Conditions for an energy difference from 2-RDM bounds: 7 electrons in 6 orbitals of the radical [CH]=CN with its C1–C2 bond stretched to 2.80 Å

The radical C₂H₄N (SMILES [CH]=CN, with its heavy atoms numbered from the left), with its C1–C2 bond stretched from 1.30 to 2.80 Å. Bond lengths in Å: C2–N 1.41. We keep 7 electrons in 6 atom-centred combinations of ROHF/cc-pVDZ orbitals of the doublet, and freeze the other 16. They are 1 = sp(C2), 2 = p(C2), 3 = p(N), 4 = sp(C1), 5 = p(C1), 6 = p′(C1).

H = Σ h_pq E_pq + ½ Σ (pq|rs)(E_pq E_rs − δ_qr E_ps), where E_pq = a_p†a_q + b_p†b_q, and a and b annihilate up and down electrons. Our bounds are for this finite model, defined by these rounded integrals, with h_pq = h_qp, (pq|rs) = (qp|rs) = (rs|pq) and all others zero. Repulsion integrals under 2 were replaced by their mean field. All energies are in millihartree.
h11 = −2377, h22 = −2111, h33 = −2052, h44 = −2414, h55 = −2050, h66 = −2127, h12 = 32, h13 = 41, h14 = −29, h15 = 1, h16 = −26, h23 = −98, h24 = 1, h25 = −10, h26 = 1, h34 = −1, h35 = 3, h46 = −103
(11|11) = 653, (11|22) = 544, (11|33) = 288, (11|44) = 244, (11|55) = 213, (11|66) = 229, (22|22) = 619, (22|33) = 329, (22|44) = 199, (22|55) = 178, (22|66) = 188, (33|33) = 698, (33|44) = 140, (33|55) = 133, (33|66) = 139, (44|44) = 635, (44|55) = 530, (44|66) = 557, (55|55) = 561, (55|66) = 525, (66|66) = 610
(12|12) = 71, (13|13) = 2, (16|16) = 2, (23|23) = 6, (45|45) = 89, (46|46) = 95, (56|56) = 30
(11|13) = −7, (11|14) = −4, (11|23) = −15, (11|46) = 32, (22|12) = −19, (22|13) = −4, (22|14) = −7, (22|16) = −2, (22|23) = −9, (22|25) = −4, (22|45) = −2, (22|46) = 21, (33|12) = −6, (33|13) = 2, (33|14) = −3, (33|23) = −8, (33|25) = −2, (33|46) = 13, (44|14) = −2, (44|16) = −8, (44|23) = −3, (55|14) = −3, (55|16) = −10, (55|23) = −2, (55|25) = −2, (55|46) = 4, (66|14) = −2, (66|16) = −13, (66|23) = −2, (66|25) = −2, (66|46) = 11
(12|13) = −6, (12|23) = −5, (12|24) = −2, (12|45) = 5, (12|56) = 2, (15|45) = −2, (45|56) = 3

Let Δ be the energy of the lowest singlet with 6 electrons less that of the lowest doublet with 7, which is an ionization energy within these orbitals. The difference of two lower bounds only estimates Δ. A rigorous window takes each lower bound against the other state's upper bound, so its width is the sum of the two gaps. Which conditions narrow it? The variational 2-RDM (two-electron reduced density matrix) lower bound, or bootstrap, is a semidefinite program. Its unknowns are the one- and two-body moments (expectation values), and it minimizes ⟨H⟩ under conditions that the true state meets. The moments that it finds, the minimizer, need not be those of any state. They can be taken real, and averaged over spin rotations. For an open shell, averaging over rotations makes the program smaller but the bound weaker. We start with the sum rules ⟨N⟩ = 7, ⟨E_pq N⟩ = 7⟨E_pq⟩ and ⟨S²⟩ = ¾ for the doublet, or ⟨N⟩ = 6, ⟨E_pq N⟩ = 6⟨E_pq⟩ and ⟨S²⟩ = 0 for the singlet, and with ⟨O†O⟩ ≥ 0 for every O that removes two electrons (the P condition), adds two (Q) or moves one (G). At each step we try further conditions, going on to larger ones, up to a limit, if none gains much. We shortlist them by their results, and from that list keep for both states the cheapest that narrows the window at least nine tenths as much as the best. Where a cost differs between the states we give the larger.

For orbital 1, say, α1 = a1†a1, β1 = b1†b1, α1′ = 1 − α1, n1 = E11, m1 = 2 − n1, q1 = n1 − 1, S1 is its spin, and z1, s1 and d1 project on zero, single and double occupation. Numbers are computed in floating point unless they are called proved. Proved bounds are rounded outwards. Unproved energies and gains can be off by 1 in their last digit, as we round them so that they add up. Working uses the printed numbers, an expectation value given without working uses the unrounded moments, and a 0 may be a small number rounded.

The upper bounds come from trial states. Their main configurations are given as the number of electrons in each orbital, with their weights rounded down.
With 7 electrons, the lowest doublet eigenvector is at −9577.407, with 202210 61.5%, 211210 28.5%, 102211 2.5%, 111211 2.0%, 202012 1.8%, 022210 1.1%.
With 6 electrons, the lowest singlet eigenvector is at −9265.072, with 111201 30.6%, 202200 23.3%, 102201 20.4%, 211200 15.7%, 201201 2.0%, 120201 1.3%.
They put Δ at 312.335.

Step 1. P, Q and G leave gaps of 7.479 and 27.150. So the difference of the two lower bounds has an error of −19.671, and the window on Δ has width 34.629.

We look at the doublet. We show a few of the moments, rounded, in units of 10⁻⁴. We mostly pick ones that differ a lot from the trial state's, or that a test below depends on.
moment | meaning | trial state | minimizer
z4 | sp(C1) empty | 277 | 430
S1·S5 | spin correlation of sp(C2) and p(C1) | −28 | −315
S2·S5 | spin correlation of p(C2) and p(C1) | −8 | −220
S4·S5 | spin correlation of sp(C1) and p(C1) | −1 | 213
S5·S6 | spin correlation of p(C1) and p′(C1) | 26 | 381
E61 | an electron from sp(C2) to p′(C1) | 2949 | 3241
E64² | a pair from sp(C1) to p′(C1) | −3191 | −3791
Against the trial state, the minimizer changes the terms of H that move no electrons by +4.93. Among the others, it saves most on moving a pair from sp(C1) to p′(C1) (−5.70), then an electron from sp(C2) to p′(C1) (−2.71).

To find the numbered tests, we scan thousands of simple inequalities at the minimizer, and pick a few that it breaks, favouring short ones with a large estimated gain.

(1) The spin of p(C1) can couple to sp(C1) only while that holds one electron, and S4·S5 is −¾ in a singlet and ¼ in a triplet. So S4·S5 ≤ ¼ s4.
⟨¼ s4 − S4·S5⟩ = ¼(27) − 213 ≈ −206, which is impossible. The trial state gives 4.9.

We look at the singlet. The unit is now 10⁻³.
moment | meaning | trial state | minimizer
n5 | electrons in p(C1) | 54 | 145
m4n5 | holes in sp(C1) times electrons in p(C1) | 104 | 164
n5q6 | electrons in p(C1) times excess electrons in p′(C1) | −24 | −122
S1·S5 | spin correlation of sp(C2) and p(C1) | 0 | −27
E64² | a pair from sp(C1) to p′(C1) | −134 | −203
Against the trial state, the minimizer changes the terms of H that move no electrons by −30.46. Among the others, it saves most on moving a pair from sp(C1) to p′(C1) (−6.50), then a pair from sp(C2) to p(C2) (−4.94), then a pair from sp(C1) to p(C1) (−3.79).

(2) X = m4 − n5 − q6, or 3 less the electrons in sp(C1), p(C1) and p′(C1), takes integer values, so X² ≥ X.
⟨X⟩ = ⟨m4 − n5 − q6⟩ = 124 − 145 − (−444) = 423
⟨X²⟩ = ⟨1 + m4 + n5 + 2 z4 + 2 d5 − s6 − 2 m4n5 − 2 m4q6 + 2 n5q6⟩ = 1000 + 124 + 145 + 2(56) + 2(45) − 521 − 2(164) − 2(40) + 2(−122) = 298
⟨½X(X − 1)⟩ = ½(298) − ½(423) = −62.5, which is impossible. The trial state gives 4.6.

(3) X = β5 + α6 + β6 − α4′ takes integer values, so X(X − 1) ≥ 0.
⟨½X(X − 1)⟩ = ⟨α4′ − α4′β5 − α4′α6 − α4′β6 + β5α6 + β5β6 + α6β6⟩ = 62 − 42 − 36 − 46 + 5 + 7 + 17 = −33, which is impossible. The trial state gives 6.7.

Erdahl's T1 condition is ⟨O†O + OO†⟩ ≥ 0 for any sum O of products of three annihilators. The three-body terms cancel. T2 is like T1, but for products of a creator followed by two annihilators. T2′ extends T2 by letting each of its two squares add its own single annihilators, on any of the same orbitals, to O. Braces limit O to some orbitals. Three sets in braces give the orbitals for each of O's three factors. Doublet or quartet limits O to that spin. We can ask that a few orbitals have a positive reduced density matrix, with only the electron numbers and spins that the other orbitals can complete. Its higher moments are new unknowns, shared with any other condition on those orbitals.
A condition's cost is its number of Lagrange multipliers: one for an equation or inequality, and r(r + 1)/2 for each spin block with r rows, which makes 2034 for P, Q and G. Its gain is the rise in the bound when we add it and solve again.
To search for good orbitals for a type of condition, we estimate the gains of many choices for one state, solve with up to three of the most promising, and list the best for that state. Other candidates may just take the orbitals of a numbered test. In all we solve with 18 conditions, and list 10.
condition | cost | doublet's gain | singlet's gain | error | width
(1) alone | 1 | 2.697 | 0.000 | −22.368 | 31.932
T2 on {4}†{4}{5} | 4 | 2.646 | 0.000 | −22.317 | 31.983
density matrix of {4,5} | 15 | 2.708 | 0.000 | −22.379 | 31.921
(2) for every choice of orbitals | 20 | 0.000 | 12.735 | −6.936 | 21.894
T1 on {5}{1,4}{4,6} | 34 | 3.695 | 11.207 | −12.159 | 19.727
(3) for every choice of orbitals | 60 | 0.000 | 5.014 | −14.657 | 29.615
density matrix of {4,5,6} | 105 | 4.082 | 14.278 | −9.475 | 16.269
T2′ on {4,6}†{1}{4,6} | 115 | 0.056 | 2.470 | −17.257 | 32.103
T1 on {1,4,5,6} | 220 | 3.990 | 12.101 | −11.560 | 18.538
doublet T1 on {1,6}{1,2,5}{1,3,4} | 435 | 3.907 | 11.365 | −12.213 | 19.357
We keep the density matrix of {4,5,6}, and the gaps become 3.397 and 12.872.

Step 2. The singlet has the larger gap.
moment | meaning | trial state | minimizer
n5 | electrons in p(C1) | 54 | 99
s2 | p(C2) singly occupied | 492 | 512
s3 | p(N) singly occupied | 512 | 555
S1·S5 | spin correlation of sp(C2) and p(C1) | 0 | −18
E21² | a pair from sp(C2) to p(C2) | −67 | −111

The negative eigenvalues of the whole T1 matrix, over spin orbitals, add up to −527 in those units, with most weight on products of the orbitals 123 (11%), 456 (11%), 146 (6%) and 235 (5%). Those of T2 add up to −2013, led by 6†23 (4%), 6†12 (3%), 5†12 (3%) and 1†23 (3%).

(4) X = α1 + α2 + β2 + α3 + β3 − 2 takes integer values, so X(X − 1) ≥ 0.
⟨½X(X − 1)⟩ = ⟨3 − 2 α1 − 2 α2 − 2 β2 − 2 α3 − 2 β3 + α1α2 + α1β2 + α1α3 + α1β3 + α2β2 + α2α3 + β2α3 + α2β3 + β2β3 + α3β3⟩ = −5, which is impossible. The trial state gives 3.6. Mixing in 5/8.6 ≈ 58% of the trial state would repair it, so alone it can close at most that much of the gap.

(5) This tests the amplitude for moving an electron from p(C2) to p(N) with the T1 operators u = a1b1a2, v = a2a3b3 and w = a1b1a3, writing (u,v) for ⟨u†v + vu†⟩.
(u,u) = ⟨α1β1α2 + α1′β1′α2′⟩ = ⟨1 − α1 − β1 − α2 + α1β1 + α1α2 + β1α2⟩ = 1000 − 697 − 697 − 283 + 414 + 188 + 155 = 80
(v,v) = ⟨α2α3β3 + α2′α3′β3′⟩ = ⟨1 − α2 − α3 − β3 + α2α3 + α2β3 + α3β3⟩ = 1000 − 283 − 705 − 705 + 8 + 258 + 428 = 1
(w,w) = ⟨α1β1α3 + α1′β1′α3′⟩ = ⟨1 − α1 − β1 − α3 + α1β1 + α1α3 + β1α3⟩ = 1000 − 697 − 697 − 705 + 414 + 491 + 522 = 328
(u,v) = ⟨a3†b3†b1a1⟩ = −5
(u,w) = ⟨−a3†a2 + a3†a2α1 + a3†a2β1⟩ = −390 + 285 + 271 = 166
(v,w) = ⟨−a2†b3†b1a1⟩ = −32
For O = 2u − 2v − w, (O,O) = 4(80) + 4(1) + 328 − 8(−5) − 4(166) + 4(−32) = −100, which is impossible. The trial state gives 38.

We solve with 14 conditions, and list 7.
condition | cost | doublet's gain | singlet's gain | error | width
(4) alone | 1 | 0.000 | 0.334 | −9.141 | 15.935
(4) for every choice of orbitals | 60 | 0.000 | 0.334 | −9.141 | 15.935
density matrix of {1,2,3} | 105 | 0.411 | 4.839 | −5.047 | 11.019
T1 on {1,2}{1,3}{2,3,6} | 130 | 0.242 | 5.553 | −4.164 | 10.474
doublet T1 on {1,2,3,6} | 210 | 0.440 | 6.359 | −3.556 | 9.470
T1 on {1,2,3,6} | 220 | 0.440 | 6.359 | −3.556 | 9.470
T2′ on {1,2,3,6}†{1}{1,2,3} | 442 | 0.153 | 3.012 | −6.616 | 13.104
We keep doublet T1 on {1,2,3,6}, and the gaps become 2.957 and 6.513.

Step 3. The singlet has the larger gap. The unit is now 10⁻⁴.
moment | meaning | trial state | minimizer
n5 | electrons in p(C1) | 537 | 906
n5q6 | electrons in p(C1) times excess electrons in p′(C1) | −240 | −503
S2·S5 | spin correlation of p(C2) and p(C1) | −1 | −125
E61 | an electron from sp(C2) to p′(C1) | 7099 | 7259
E14E61 | electrons from sp(C1) to sp(C2) and from sp(C2) to p′(C1) | −533 | −18

(6) This tests the amplitude for moving two electrons from sp(C1) to sp(C2) and p′(C1) with the T2 operators u = b4†a1a4, v = b4†a1a6 and w = b1†a1a4.
(u,u) = ⟨α1α4β4′ + α1′α4′β4⟩ = ⟨α4′ − α1α4′ + α1β4′ − α4′β4′⟩ = 25
(v,v) = ⟨α1β4′α6 + α1′β4α6′⟩ = ⟨1 − α1 − β4′ − α6 + α1β4′ + α1α6 + β4′α6⟩ = 268
(w,w) = ⟨α1β1′α4 + α1′β1α4′⟩ = ⟨α1 − α1β1 − α1α4′ + β1α4′⟩ = 2779
(u,v) = ⟨−a6†a4 + a6†a4α1 + a6†a4β4′⟩ = −53
(u,w) = ⟨−b1†b4α1 + b1†b4α4′⟩ = −230
(v,w) = ⟨−a6†b1†b4a4⟩ = −601
For O = 6u + 3v + w, (O,O) = 36(25) + 9(268) + 2779 + 36(−53) + 12(−230) + 6(−601) = −2183, which is impossible. The trial state gives 765.

(7) This tests the amplitude for moving an electron from sp(C1) to sp(C2) with the T1 operators u = a4a5b6, v = b1a4a5 and w = a1a5b6.
(u,u) = ⟨α4α5β6 + α4′α5′β6′⟩ = ⟨α4′ − α4′α5 − α4′β6 + α5β6⟩ = 16
(v,v) = ⟨β1α4α5 + β1′α4′α5′⟩ = ⟨α4′ − β1α4′ + β1α5 − α4′α5⟩ = 211
(w,w) = ⟨α1α5β6 + α1′α5′β6′⟩ = ⟨1 − α1 − α5 − β6 + α1α5 + α1β6 + α5β6⟩ = 2800
(u,v) = ⟨−b6†b1α4′ + b6†b1α5⟩ = 70
(u,w) = ⟨−a1†a4 + a1†a4α5 + a1†a4β6⟩ = −255
(v,w) = ⟨a1†b6†b1a4⟩ = −67
For O = 12u − 3v + w, (O,O) = 144(16) + 9(211) + 2800 − 72(70) + 24(−255) − 6(−67) = −3755, which is impossible. The trial state gives 624.

We solve with 16 conditions, and list 7.
condition | cost | doublet's gain | singlet's gain | error | width
(7) with any coefficients | 6 | 0.038 | 0.180 | −3.414 | 9.252
(6) with any coefficients | 6 | 0.026 | 0.247 | −3.335 | 9.197
density matrix of {1,4,6} | 105 | 0.174 | 2.387 | −1.343 | 6.909
T2′ on {1,4,6}†{3}{1,2,3} | 346 | 0.000 | 0.128 | −3.428 | 9.342
T1 on {4,6}{1,5,6}{1,2,5,6} | 396 | 0.349 | 1.077 | −2.828 | 8.044
T2 on {2,3,5}†{1,4,6}{1,4,6} | 423 | 0.116 | 0.171 | −3.501 | 9.183
doublet T1 on {1,4}{4,5,6}{1,2,5,6} | 435 | 0.411 | 1.154 | −2.813 | 7.905
We keep the density matrix of {1,4,6}, and the gaps become 2.783 and 4.126.

Step 4. The singlet has the larger gap.
moment | meaning | trial state | minimizer
n5 | electrons in p(C1) | 537 | 906
q1 | excess electrons in sp(C2) | 4342 | 4179
q1m4 | excess electrons in sp(C2) times holes in sp(C1) | 478 | 563
S2·S5 | spin correlation of p(C2) and p(C1) | −1 | −129
E52 | an electron from p(C2) to p(C1) | 178 | 810

(8) This tests the amplitude for moving an electron from sp(C2) to p(C2) with the T1 operators u = a1a4a6, v = a2a3a5 and w = a2a4a6.
(u,u) = ⟨α1α4α6 + α1′α4′α6′⟩ = ⟨α4′ − α1α4′ + α1α6 − α4′α6⟩ = 488 − 403 + 236 − 274 = 47
(v,v) = ⟨α2α3α5 + α2′α3′α5′⟩ = ⟨1 − α2 − α3 − α5 + α2α3 + α2α5 + α3α5⟩ = 10000 − 2786 − 7155 − 453 + 119 + 111 + 210 = 46
(w,w) = ⟨α2α4α6 + α2′α4′α6′⟩ = ⟨α4′ − α2α4′ + α2α6 − α4′α6⟩ = 488 − 193 + 811 − 274 = 832
(u,v) = 0
(u,w) = ⟨−a2†a1α4′ + a2†a1α6⟩ = −(−18) + (−277) = −259
(v,w) = ⟨a3†a5†a6a4⟩ = −79
For O = 3u + v + w, (O,O) = 9(47) + 46 + 832 + 6(0) + 6(−259) + 2(−79) = −411, which is impossible. The trial state gives 468. So alone it can close at most 411/879 ≈ 47% of the gap.

We solve with 25 conditions, and list 11.
condition | cost | doublet's gain | singlet's gain | error | width
(8) alone | 1 | 0.000 | 0.081 | −1.262 | 6.828
(8) with any coefficients | 6 | 0.005 | 0.086 | −1.262 | 6.818
density matrix of {1,2,6} | 105 | 0.157 | 0.420 | −1.080 | 6.332
T1 on {1,2,3,5} | 220 | 0.283 | 0.613 | −1.013 | 6.013
T1 on {1,2,4}{1,2,4}{1,3,6} | 328 | 0.047 | 0.431 | −0.959 | 6.431
T2 on {2,3,5}†{4,6}{1,4,6} | 345 | 0.107 | 0.015 | −1.435 | 6.787
T2 on {1,3,6}†{1,2}{3,6} | 378 | 0.000 | 0.233 | −1.110 | 6.676
density matrices of {1,2,3}, {1,2,6}, {1,3,6} and {2,3,5} | 420 | 0.351 | 1.069 | −0.625 | 5.489
quartet T2 on {1,2,3,6}†{1,3,5,6}{2,3,5,6} | 820 | 0.254 | 0.859 | −0.738 | 5.796
density matrix of {1,2,3,6} | 860 | 0.745 | 1.675 | −0.413 | 4.489
T1 on {1,2,3,4,6} | 875 | 0.313 | 1.100 | −0.556 | 5.496
We keep the density matrix of {1,2,3,6}, and the gaps become 2.038 and 2.451.

Step 5. The singlet has the larger gap.
moment | meaning | trial state | minimizer
q3n5 | excess electrons in p(N) times electrons in p(C1) | 227 | −35
S1·S5 | spin correlation of sp(C2) and p(C1) | 0 | −63
S2·S6 | spin correlation of p(C2) and p′(C1) | −542 | −589
E14 | an electron from sp(C1) to sp(C2) | 496 | 630
E52E16 | electrons from p(C2) to p(C1) and from p′(C1) to sp(C2) | 199 | 662

(9) This tests the amplitude for moving two electrons from p(C2) and p′(C1) to sp(C2) and p(C1) with the T1 operators u = a2a3a6 and v = a1a3a5.
(u,u) = ⟨α2α3α6 + α2′α3′α6′⟩ = ⟨1 − α2 − α3 − α6 + α2α3 + α2α6 + α3α6⟩ = 10000 − 2755 − 7184 − 3055 + 99 + 759 + 2149 = 13
(v,v) = ⟨α1α3α5 + α1′α3′α5′⟩ = ⟨1 − α1 − α3 − α5 + α1α3 + α1α5 + α3α5⟩ = 10000 − 7106 − 7184 − 356 + 5024 + 253 + 166 = 797
(u,v) = ⟨a1†a5†a6a2⟩ = −157
For O = 7u + v, (O,O) = 49(13) + 797 + 14(−157) = −764, which is impossible. The trial state gives 425. So alone it can close at most 764/1189 ≈ 64% of the gap.

(10) This tests the amplitude for moving two electrons from p(C2) and p′(C1) to sp(C2) and p(C1) with the T2 operators u = b5†a1a5 and v = b5†a2a6.
(u,u) = ⟨α1α5β5′ + α1′α5′β5⟩ = ⟨β5 + α1α5 − α1β5 − α5β5⟩ = 356 + 253 − 295 − 302 = 12
(v,v) = ⟨α2β5′α6 + α2′β5α6′⟩ = ⟨β5 − α2β5 + α2α6 − β5α6⟩ = 356 − 149 + 759 − 92 = 874
(u,v) = ⟨a1†a5†a6a2⟩ = −157
For O = 7u + v, (O,O) = 49(12) + 874 + 14(−157) = −736, which is impossible. The trial state gives 436. So alone it can close at most 736/1172 ≈ 63% of the gap.

We solve with 17 conditions, and list 9.
condition | cost | doublet's gain | singlet's gain | error | width
(9) alone | 1 | 0.000 | 0.035 | −0.378 | 4.454
(10) alone | 1 | 0.000 | 0.023 | −0.390 | 4.466
(9) with any coefficients | 3 | 0.000 | 0.035 | −0.378 | 4.454
T2 on {5}†{1,2}{5,6} | 46 | 0.000 | 0.032 | −0.381 | 4.457
T2 on {2,3,5}†{1,5}{2,5} | 276 | 0.003 | 0.051 | −0.365 | 4.435
doublet T1 on {1,4}{2,3,5}{1,3,4,6} | 595 | 0.578 | 0.326 | −0.665 | 3.585
density matrix of {1,2,3,5} | 860 | 0.511 | 1.312 | +0.388 | 2.666
T2′ on {1,3,5}†{2,3}{1,3,5} | 981 | 0.046 | 0.388 | −0.071 | 4.055
doublet T1 on {1,2,5}{2,3,4}{1,2,3,6} | 1128 | 0.523 | 0.762 | −0.174 | 3.204
We keep the density matrix of {1,2,3,5}, and the gaps become 1.527 and 1.139.

For comparison, P, Q and G would leave 1.654 and 5.475 with all of T1 at a cost of 2695, or 0.280 and 7.456 with all of T2′ at a cost of 30201.

For the member of the multiplet with Sz = S, which S₊ annihilates, instead of the average over rotations, P, Q and G alone would cost 5772 and leave an energy gap of 2.485 for the doublet.

For the conditions that we kept, the Lagrange multipliers write H as a constant plus terms with nonnegative expectation values (a sum-of-squares certificate, too long to print). Rounding them and the trial states, checking in exact arithmetic and rounding the result outwards proves −9578.934 ≤ E(doublet) ≤ −9577.406 and −9266.211 ≤ E(singlet) ≤ −9265.071.
So 311.195 ≤ Δ ≤ 313.863.